The one-dimensional soft-Coulomb model of Li⁺

Two electrons on a continuous line repel by w(r) = 1/√(r² + 0.5625), in atomic units. A nucleus of charge 3 attracts each with v(x) = −3/√(x² + 0.5625). E is the lowest singlet, and E′ the lowest triplet.

Bounds, including those on v, orbital energies and Onsager's cost, are rounded outwards (lower ones down, upper ones up). Gaps and the percentage recovered come from the printed numbers.

Cutting the line at ±8 with Neumann conditions can only lower E, and v ≥ −0.374 outside. With one or two electrons out there, their repulsion dropped and the rest bounded as below, the energy is at least −3.012 − 0.374 = −3.386 or −2 × 0.374 = −0.748. So a lower bound for |x| < 8 holds on the whole line, up to −3.386.

At the nucleus, v(0) = −4. Inside the cuts, orbitals 1 to 7 have energies of at least −3.012, −1.623, −0.995, −0.662, −0.486, −0.379, −0.248. Dropping w gives E ≥ −2 × 3.012 = −6.024.

Onsager: w is positive definite, so the two electrons with countercharge 1.6 at 0 have energy ≥ 0, self-terms included. In place of their repulsion, v becomes −1.4/√(x² + 0.5625), at a cost of ½(2 + 1.6²)w(0) ≤ 3.040. The new levels inside the cuts give E ≥ −2 × 1.261 − 3.040 = −5.562, recovering 46% of w's effect (about 1.00).

A preliminary trial state gives E ≤ −5.02. Bazley's inequality w ≥ P[P(w + c)⁻¹P]⁻¹P − c holds for any projection P and shift c > 0. If P keeps the orbital products with energy under the cutoff −5.02 + c, all others stay at or above −5.02, and a finite matrix gives the bound. For the orbitals (1,1) alone, ⟨w⟩ ≈ 1.026 would become 1/0.7894 − 0.3 ≈ 0.967 at c = 0.3. The cutoff −4.72 keeps one singlet and gives −5.056. The best trial state's main configurations in the first eight orbitals have these uncertified weights.
orbitals | energy | in that matrix's lowest state | in the best trial state (hard-wall orbitals)
(1,1) | −2 × 3.012 = −6.024 | 1.0000 | 0.9886
(1,3) | −3.012 − 0.995 = −4.007 | left out | 0.0065
(2,2) | −2 × 1.623 = −3.246 | left out | 0.0028
(1,5) | −3.012 − 0.486 = −3.498 | left out | 0.0007
(1,7) | −3.012 − 0.248 = −3.260 | left out | 0.0004
(2,4) | −1.623 − 0.662 = −2.285 | left out | 0.0002
all others | – | under 0.0005 | 0.0008

Rayleigh–Ritz with walls at ±8 gives upper bounds, and gaps are relative to w's effect, 1.00.
c | cutoff | Neumann states | lower | upper | gap | time
0.3 | −4.72 | 1 | −5.056 | −4.996 | 6.0% | 20 ms
1.5 | −3.52 | 4 | −5.028 | −5.007 | 2.1% | 20 ms
3 | −2.02 | 15 | −5.0227 | −5.0186 | 0.41% | 20 ms
5 | −0.02 | 55 | −5.0218 | −5.0205 | 0.13% | 30 ms
10 | 4.98 | 166 | −5.02147 | −5.02134 | 0.013% | 50 ms
30 | 24.98 | 587 | −5.0214355 | −5.0214333 | 0.00022% | 0.33 s
With fewer states, Neumann cuts at ±1 give −5.666 inside but only −5.750 outside, and walls there give −3.713. Neumann cuts at ±3 give −5.025 inside and −3.983 outside, and walls there give −5.018. Altogether −5.0214355 ≤ E ≤ −5.0214333.

The same method encloses the other state.
state | bound without w (inside the cuts) | main orbitals and weight | lower | upper | minus E
lowest triplet | −4.635 | (1,2), 98% | −4.0094211 | −4.0094178 | [1.0120122, 1.0120177]

Heavier nuclei give:
nuclear charge | E | E′ − E
4 | [−7.26388, −7.26387] | [1.38186, 1.38188]
5 | [−9.56050, −9.56048] | [1.71549, 1.71552]
7 | [−14.25615, −14.25613] | [2.30614, 2.30618]